Boundary terms in a cluster bound for the Hubbard model of poly(1,3-cyclobutadienylene amine)

An infinite chain of C4H3N units is modelled by one π orbital on each of the sites A, B, C, D (carbon); E (NH). Each cell's bonds, with the far end's cell offset in brackets, are of two types:
  α: A–B, A–D, B–C, C–D, with t = 2.4
  β: C–E, E–A(1), with t = 2.1
Coordination numbers are 3 for A and C, and 2 for B, D and E.

  H = −Σ_bonds t T_ij + Σ_sites [(U/2) q_i² + ε q_i],

with T_ij = Σ_σ (c†_iσ c_jσ + h.c.) and q_i = n_i − Z_i. Here U = 6; ε = 0, Z = 1 on A, B, C and D; ε = −1, Z = 2 on E. Energies are in eV. There are n = 6/5 electrons per site, or 6 per cell, and e is the ground-state energy per site.

Take the cluster A0 B0 C0 D0 E0, with sites numbered 1 to 5 in that order. Sites are named by position, so B1 is site B of cell 1. Which equalities between the means of equivalent operators raise its lower bound on e most, starting from equal weights?

Bounds are rounded outwards (lower ones down, upper ones up). Gaps and percentages come from the printed numbers.

Averaging a ground state over the lattice's symmetries keeps its energy and gives equivalent terms equal means. The equivalent sites are A ~ C and B ~ D. So if a cluster operator h has the same total coefficient, for each type of term, as one cell of H − μ Σ q_i, then 5e = ⟨h⟩, which is at least the lowest level λ of h over all sectors of particle number and Sᶻ. Each bound has its own best μ, and a cluster's means refer to a mixture of the lowest states of h with the right density. The cluster has the bonds α 12 14 23 34, β 35. Equal weights give
  h = −2.4(T_12 + T_14 + T_23 + T_34) − 4.2 T_35 + 3(q_1² + q_2² + q_3² + q_4² + q_5²) − q_5 − μ[(q_1 + q_2 + q_3 + q_4 + q_5)],
and e ≥ −1.6571 at μ ≈ 0.53. The largest sector has 100 states. Some of the means that should agree are (uncertified)
  q_1² 0.208, q_3² 0.309;
  T_12 0.898, T_23 0.863;
  q_1 0.040, q_3 0.062.

Upper bounds come from trial states. Uncorrelated sites, filled at random so as to minimize just the on-site terms, have energy 0. A Hartree–Fock state in a doubled cell (local spins up to 0.35, hardly any net spin) gives e ≤ −1.3806. Matrix-product states of bond dimension 16 and 40 give e ≤ −1.4778 and −1.4792. A gap is the distance from a lower bound to −1.4792, relative to the energy 1.4792 gained over the uncorrelated sites.

If operators F and G are equivalent in the lattice, a multiple of F − G may be added to h, and the best one forces ⟨F⟩ = ⟨G⟩. Below, operators are averaged over the permutations generated by (2 4). We write S_i for the spin at i, X_ij = Σ_σ (c†_iσ c_jσ + h.c.)(n_i,−σ − ½), Y_ij = Σ_σ (c†_iσ c_jσ + h.c.)(n_i,−σ − n_j,−σ)², S_ij = ½ c†_i σ c_j + h.c. (σ being the Pauli matrices) and R_kij = c†_k↑ c†_k↓ (c_i↓ c_j↑ + c_j↓ c_i↑) + h.c. For the five types of operator whose means disagree most, among simple ones on up to three orbitals, imposing just the most violated relation gives
  X_23 − X_21, with mean 0.172: e ≥ −1.6343;
  Y_12 − Y_23, with mean 0.136: e ≥ −1.6497;
  q_3² T_12 − q_1² T_23, with mean 0.115: e ≥ −1.6111;
  q_3² − q_1², with mean 0.101: e ≥ −1.6416;
  q_2 T_14 − q_2 T_34, with mean 0.100: e ≥ −1.6406.
Each step below makes such trials and keeps the best, reoptimizing all coefficients. An arrow is a translation, and ~ another symmetry.
step | F | G | their sites | ⟨F⟩, ⟨G⟩ before | both after | lower bound | its rise as a share of the starting gap
1 | q_3² T_12 | q_1² T_23 | C0 A0 B0 ~ A0 B0 C0 | 0.224, 0.109 | 0.186 | −1.6111 | 26%
2 | X_23 | X_21 | B0 C0 ~ B0 A0 | 0.107, −0.061 | 0.026 | −1.5936 | 10%
3 | Y_12 | Y_23 | A0 B0 ~ B0 C0 | 0.729, 0.619 | 0.655 | −1.5907 | 1.6%
4 | q_1 q_3² | q_3 q_1² | A0 C0 ~ C0 A0 | 0.064, −0.016 | 0.015 | −1.5874 | 1.9%
5 | q_3² | q_1² | C0 ~ A0 | 0.292, 0.258 | 0.290 | −1.5815 | 3.3%
6 | X_13 | X_31 | A0 C0 ~ C0 A0 | 0.124, 0.101 | 0.108 | −1.5799 | 0.9%
7 | q_1 S_2·S_3 | q_3 S_1·S_2 | A0 B0 C0 ~ C0 A0 B0 | −0.006, −0.018 | −0.013 | −1.5777 | 1.2%
8 | q_1 | q_3 | A0 ~ C0 | 0.062, 0.036 | 0.045 | −1.5753 | 1.3%
9 | q_2 S_3·S_4 | q_2 S_1·S_4 | B0 C0 D0 ~ B0 A0 D0 | −0.004, −0.011 | −0.006 | −1.5731 | 1.2%
10 | S_1·S_2 | S_2·S_3 | A0 B0 ~ B0 C0 | −0.241, −0.251 | −0.254 | −1.5725 | 0.3%
11 | q_2² S_3·S_4 | q_2² S_1·S_4 | B0 C0 D0 ~ B0 A0 D0 | −0.033, −0.038 | −0.029 | −1.5711 | 0.8%
12 | R_312 | R_123 | C0 A0 B0 ~ A0 B0 C0 | −0.016, −0.032 | −0.022 | −1.5703 | 0.4%
13 | q_3² T_24 | q_1² T_24 | C0 B0 D0 ~ A0 B0 D0 | 0.026, 0.021 | 0.024 | −1.5701 | 0.1%
14 | S_1·S_24 | S_3·S_24 | A0 B0 D0 ~ C0 B0 D0 | 0.001, −0.006 | −0.006 | −1.5700 | 0.1%

At step 5 the largest mismatch, 0.076 between S_1·S_24 and S_3·S_24, would have gained 0.0020, against 0.0059 for the one kept. Steps 1, 2, 3, 4, 6, 7, 9, 10, 11, 12, 13 and 14 bring in operators that h did not contain. Rounded to three decimals, the final certificate, at μ = 0.694, adds to h
  0.265(q_3² T_12 − q_1² T_23) − 0.466(X_23 − X_21) + 1.508(Y_12 − Y_23) − 0.442(q_1 q_3² − q_3 q_1²) + 2.44(q_3² − q_1²) − 0.511(X_13 − X_31) + 3.705(q_1 S_2·S_3 − q_3 S_1·S_2) + 1.078(q_1 − q_3) + 3.545(q_2 S_3·S_4 − q_2 S_1·S_4) + 2.451(S_1·S_2 − S_2·S_3) + 3.462(q_2² S_3·S_4 − q_2² S_1·S_4) + 0.455(R_312 − R_123) + 0.451(q_3² T_24 − q_1² T_24) + 0.086(S_1·S_24 − S_3·S_24).
With 0, 1, 2, … electrons the lowest levels are about 30.16, 16.24, 4.96, −1.29, −6.41, −7.850, −7.850, −7.850, −7.16, 1.09, 9.22. The proved minimum gives e ≥ −7.8500/5 = −1.5700.

Optimizing the weights of H's terms imposes 3 relations and gives −1.6069. Whole families, with P_ij = c†_i↑ c†_i↓ c_j↓ c_j↑ + h.c., add to that:
family | more relations | lower bound | share of that gap closed
+ q_k S_i·S_j | 3 | −1.5791 | 22%
+ Y_ij | 1 | −1.5850 | 17%
+ S_k·S_ij | 3 | −1.5866 | 16%
+ q_k T_ij | 3 | −1.5878 | 15%
+ q_i² q_j² | 1 | −1.5878 | 15%
+ X_ij | 3 | −1.5890 | 14%
+ q_k² S_i·S_j | 3 | −1.5893 | 14%
+ R_kij | 3 | −1.5897 | 13%
+ q_i q_j² | 3 | −1.5911 | 12%
+ P_ij | 1 | −1.5966 | 8.1%
+ q_k² T_ij | 3 | −1.5974 | 7.4%
+ q_i q_j | 1 | −1.5995 | 5.8%
+ q_k q_i q_j | 1 | −1.6004 | 5.1%
+ S_i·S_j | 1 | −1.6015 | 4.2%
+ the families on up to two orbitals together | 11 | −1.5766 | 24%
+ the families on up to three orbitals together | 30 | −1.5693 | 29%
The first eight families' largest mismatches at the optimized weights are q_2 S_3·S_4 0.005 against q_2 S_1·S_4 −0.030; Y_12 0.902 against Y_23 0.772; S_1·S_24 0.190 against S_3·S_24 0.037; q_2 T_14 0.057 against q_2 T_34 −0.020; q_1² q_2² 0.139 against q_2² q_3² 0.115; X_23 0.080 against X_21 −0.034; q_2² S_3·S_4 −0.057 against q_2² S_1·S_4 −0.070; R_214 0.057 against R_234 −0.020.
The last row took 0.6 s from a warm start, and the 14 chosen relations reach 99.2% of its gain over their starting point.

The gap 0.0901 of the best bound splits among the terms of H by the difference of their uncertified means:
term | coefficient per site | mean in the bound | in the best trial state | part of the gap
q_i² on A and C | 1.2 | 0.2982 | 0.2492 | −0.0588
q_i² on B and D | 1.2 | 0.2327 | 0.2106 | −0.0265
q_i² on E | 0.6 | 0.1953 | 0.1398 | −0.0333
q_i on E | −0.2 | −0.1862 | −0.1353 | −0.0102
T_ij on α bonds | −1.92 | 0.8887 | 0.8901 | −0.0027
T_ij on β bonds | −0.84 | 0.7792 | 0.5156 | 0.2214
These approximate parts add up to 0.0899.

Result: −1.5693 ≤ e ≤ −1.4792 eV, a gap of 6.1%. The lower bound comes from adding the families on up to three orbitals together, by a separate certificate that is not shown. The best mean-field energy found, −1.3806, is too high by 0.0986 to 0.1887.